Handy–Bessis bounds for the well x⁸ + 4x⁵ + 0.25x² + 0.5x

A particle on the whole line has H = p² + V, with V = x⁸ + 4x⁵ + 0.25x² + 0.5x and ħ = 2m = 1. Bound the lowest level, E₀.

Bounds, including derived ones, are rounded outwards (lower ones down, upper ones up). Widths come from the printed numbers.

The lowest state has no node, so μₜ = ∫xᵗψ dx are the moments of a positive measure. For a test function h, (H − E)h = R with
  R = −h″ + (x⁸ + 4x⁵ + 0.25x² + 0.5x − E)h.
At E = E₀, ∫Rψ dx = 0. Taking h = xᵗ gives
  μₜ₊₈ + 4μₜ₊₅ + 0.25μₜ₊₂ + 0.5μₜ₊₁ − Eμₜ − t(t − 1)μₜ₋₂ = 0
With μ₀ = 1, in terms of E, μ₁, μ₂, μ₃, μ₄, μ₅, μ₆ and μ₇,
  μ₈ = E − 0.5μ₁ − 0.25μ₂ − 4μ₅
  μ₉ = Eμ₁ − 0.5μ₂ − 0.25μ₃ − 4μ₆
  μ₁₀ = 2 + Eμ₂ − 0.5μ₃ − 0.25μ₄ − 4μ₇
  μ₁₁ = −4E + 8μ₁ + μ₂ + Eμ₃ − 0.5μ₄ + 15.75μ₅

Their Hankel matrix must be positive. For instance,
  μ₆μ₈ − μ₇² = Eμ₆ − 0.5μ₁μ₆ − 0.25μ₂μ₆ − 4μ₅μ₆ − μ₇² ≥ 0
Where that fails, some h has R > 0, which the integral above forbids at E₀. At E = −2.5,
  h = x⁸ + 15x⁵ − 20x³ + 20x² + 15x + 32.6
  h″ = 56x⁶ + 300x³ − 120x + 40
  R = x¹⁶ + 19x¹³ − 20x¹¹ + 80.25x¹⁰ + 15.5x⁹ − 44.9x⁸ + 83.75x⁷ + 11.5x⁶ + 162.9x⁵ − 5x⁴ − 336.25x³ + 65.65x² + 173.8x + 41.5
R is positive, with minimum 1.2 at x ≈ −1.31. As h > 0 too, the local energy E + R/h exceeds E, and E₀ > −2.5 (Barta).
At E = 1.5,
  h = x⁸ + 50x⁵ − 100x⁴ − 400x³ + 800x² + 900x − 1156
  h″ = 56x⁶ + 1000x³ − 1200x² − 2400x + 1600
  R = x¹⁶ + 54x¹³ − 100x¹² − 400x¹¹ + 1000.25x¹⁰ + 500.5x⁹ − 2757.5x⁸ + 3212.5x⁷ + 3544x⁶ − 4849x⁵ + 150x⁴ + 225x³ + 161x² + 472x + 134
R is positive, with minimum 10 at x ≈ −0.349. Here h changes sign at x ≈ −1.63 and 0.920. Kept only where h < 0, so that hR < 0, the test function is a trial state of energy below E, so E₀ < 1.5.
The table has the best bounds found as more moments are used, each with an exactly checked h. Diagonalization guides the search for E. The interval's width is relative to the first excitation energy, E₁ − E₀ ≈ 3.68.

moments up to | matrix size | E₀ | width | seconds
x⁸ | 5 | ≥ −7.2 | — | 0.02
x¹⁰ | 6 | ≥ −7.2 | — | 0.02
x¹² | 7 | ≥ −5.2 | — | 0.03
x¹⁴ | 8 | [−2.8, 1.3] | 1.1 | 0.03
x¹⁶ | 9 | [−2.1, 0.8] | 0.79 | 0.04
x²⁰ | 11 | [−1.37, −0.45] | 0.25 | 0.06
x²⁴ | 13 | [−0.99, −0.76] | 0.063 | 0.09
x²⁸ | 15 | [−0.891, −0.841] | 0.014 | 0.1
x³² | 17 | [−0.878, −0.8677] | 0.0028 | 0.2
x⁴⁰ | 21 | [−0.87126, −0.87086] | 1.1×10⁻⁴ | 0.4

Any positive factor may multiply both the measure and the test function, which changes the recursion. With moments up to x²⁴, and factors scaled to the diagonalized state's size:

factor | E₀ | width
exp(−0.1x²) | [−0.97, −0.74] | 0.063
exp(−0.3x²) | [−0.94, −0.72] | 0.060
exp(−0.6x²) | [−0.94, −0.74] | 0.054
exp(−0.03x⁴) | [−0.94, −0.77] | 0.046
exp(−0.1x⁴) | [−0.892, −0.81] | 0.022
exp(−0.2x⁴) | [−0.893, −0.862] | 0.0084

With the factor exp(−0.2x⁴),
  R = −h″ + 1.6x³h′ + (x⁸ − 0.64x⁶ + 4x⁵ + 2.65x² + 0.5x − E)h
  μₜ₊₈ − 0.64μₜ₊₆ + 4μₜ₊₅ + 0.05(32t + 53)μₜ₊₂ + 0.5μₜ₊₁ − Eμₜ − t(t − 1)μₜ₋₂ = 0
At E = −2,
  h = x⁸ + 2x⁷ − 6x⁶ − 5x⁵ + 16x⁴ + 10x² − 10x + 20
  h′ = 8x⁷ + 14x⁶ − 36x⁵ − 25x⁴ + 64x³ + 20x − 10
  h″ = 56x⁶ + 84x⁵ − 180x⁴ − 100x³ + 192x² + 20
  R = x¹⁶ + 2x¹⁵ − 6.64x¹⁴ − 2.28x¹³ + 27.84x¹² − 20.8x¹¹ − 4.79x¹⁰ + 82.2x⁹ − 56.9x⁸ − 5.85x⁷ + 21.5x⁶ − 6x⁵ + 270.5x⁴ + 62.5x³ − 124x² − 10x + 20
R is positive, with minimum 2.5 at x ≈ −0.561. Also h > 0, so E₀ > −2.
At E = 0,
  h = x⁶ − 2.4x⁴ + 0.7x³ − 0.4x² + 4x − 2.3
  h′ = 6x⁵ − 9.6x³ + 2.1x² − 0.8x + 4
  h″ = 30x⁴ − 28.8x² + 4.2x − 0.8
  R = x¹⁴ − 3.04x¹² + 4.7x¹¹ + 1.136x¹⁰ − 6.048x⁹ + 13.006x⁸ − 3.66x⁷ − 4.248x⁶ − 5.185x⁵ − 31.99x⁴ + 16.8x³ + 24.705x² − 5.35x + 0.8
R is positive, with minimum 0.10 at x ≈ −1.01. Here h changes sign at x ≈ −1.91 and 0.662, so E₀ < 0.

moments up to | E₀ with this factor | width | seconds
x⁸ | ≥ −7.3 | — | 0.01
x¹⁰ | [−3.1, 3.2] | 1.7 | 0.02
x¹² | [−2.7, 1.2] | 1.1 | 0.03
x¹⁴ | [−2.5, −0.1] | 0.65 | 0.03
x¹⁶ | [−1.6, −0.44] | 0.32 | 0.04
x²⁰ | [−0.93, −0.73] | 0.054 | 0.06
x²⁴ | [−0.893, −0.862] | 0.0084 | 0.08
x²⁸ | [−0.8722, −0.8676] | 0.0013 | 0.2
x³² | [−0.87144, −0.87081] | 1.7×10⁻⁴ | 0.2
x⁴⁰ | [−0.870979, −0.8709678] | 3.0×10⁻⁶ | 0.3

E₀ is concave in the coefficient of x² in V, with slope ⟨x²⟩. The same method gives E₀ ≥ −0.974013 at 0.15 and E₀ ≥ −0.769763 at 0.35. The chords to E₀ ≤ −0.8709678 at 0.25 put ⟨x²⟩ in [1.012, 1.031], and diagonalization gives 1.021.

Let E* be the lowest level for V = x⁸ + 4x⁵ + 0.25x² + 0.25x. With test functions exp(−0.2x⁴) h,
  R = −h″ + 1.6x³h′ + (x⁸ − 0.64x⁶ + 4x⁵ + 2.65x² + 0.25x − E)h
  μₜ₊₈ − 0.64μₜ₊₆ + 4μₜ₊₅ + 0.05(32t + 53)μₜ₊₂ + 0.25μₜ₊₁ − Eμₜ − t(t − 1)μₜ₋₂ = 0
  μ₈ = E − 0.25μ₁ − 2.65μ₂ − 4μ₅ + 0.64μ₆
  μ₉ = Eμ₁ − 0.25μ₂ − 4.25μ₃ − 4μ₆ + 0.64μ₇
  μ₁₀ = (5000 + 1600E − 400μ₁ − 4240μ₂ + 2500Eμ₂ − 625μ₃ − 14625μ₄ − 6400μ₅ + 1024μ₆ − 10000μ₇)/2500
At E = −4,
  h = x² + 1
  h′ = 2x
  h″ = 2
  R = x¹⁰ + 0.36x⁸ + 4x⁷ − 0.64x⁶ + 4x⁵ + 5.85x⁴ + 0.25x³ + 6.65x² + 0.25x + 2
R is positive, with minimum 2.0 at x ≈ −0.0188. Also h > 0, so E* > −4.
At E = 0.3,
  h = x⁶ − 2x⁴ + x³ − 0.5x² + 5x − 3.8
  h′ = 6x⁵ − 8x³ + 3x² − x + 5
  h″ = 30x⁴ − 24x² + 6x − 1
  R = x¹⁴ − 2.64x¹² + 5x¹¹ + 0.78x¹⁰ − 3.64x⁹ + 12.77x⁸ − 4.95x⁷ + 4.032x⁶ − 8.25x⁵ − 32.075x⁴ + 20.825x³ + 15.33x² − 8.45x + 2.14
R is positive, with minimum 0.26 at x ≈ −0.937. Here h changes sign at x ≈ −1.91 and 0.841, so E* < 0.3.
Moments up to x⁴⁰ put E* in [−0.648758, −0.6487464], and E* − E₀ in [0.2222098, 0.2222326].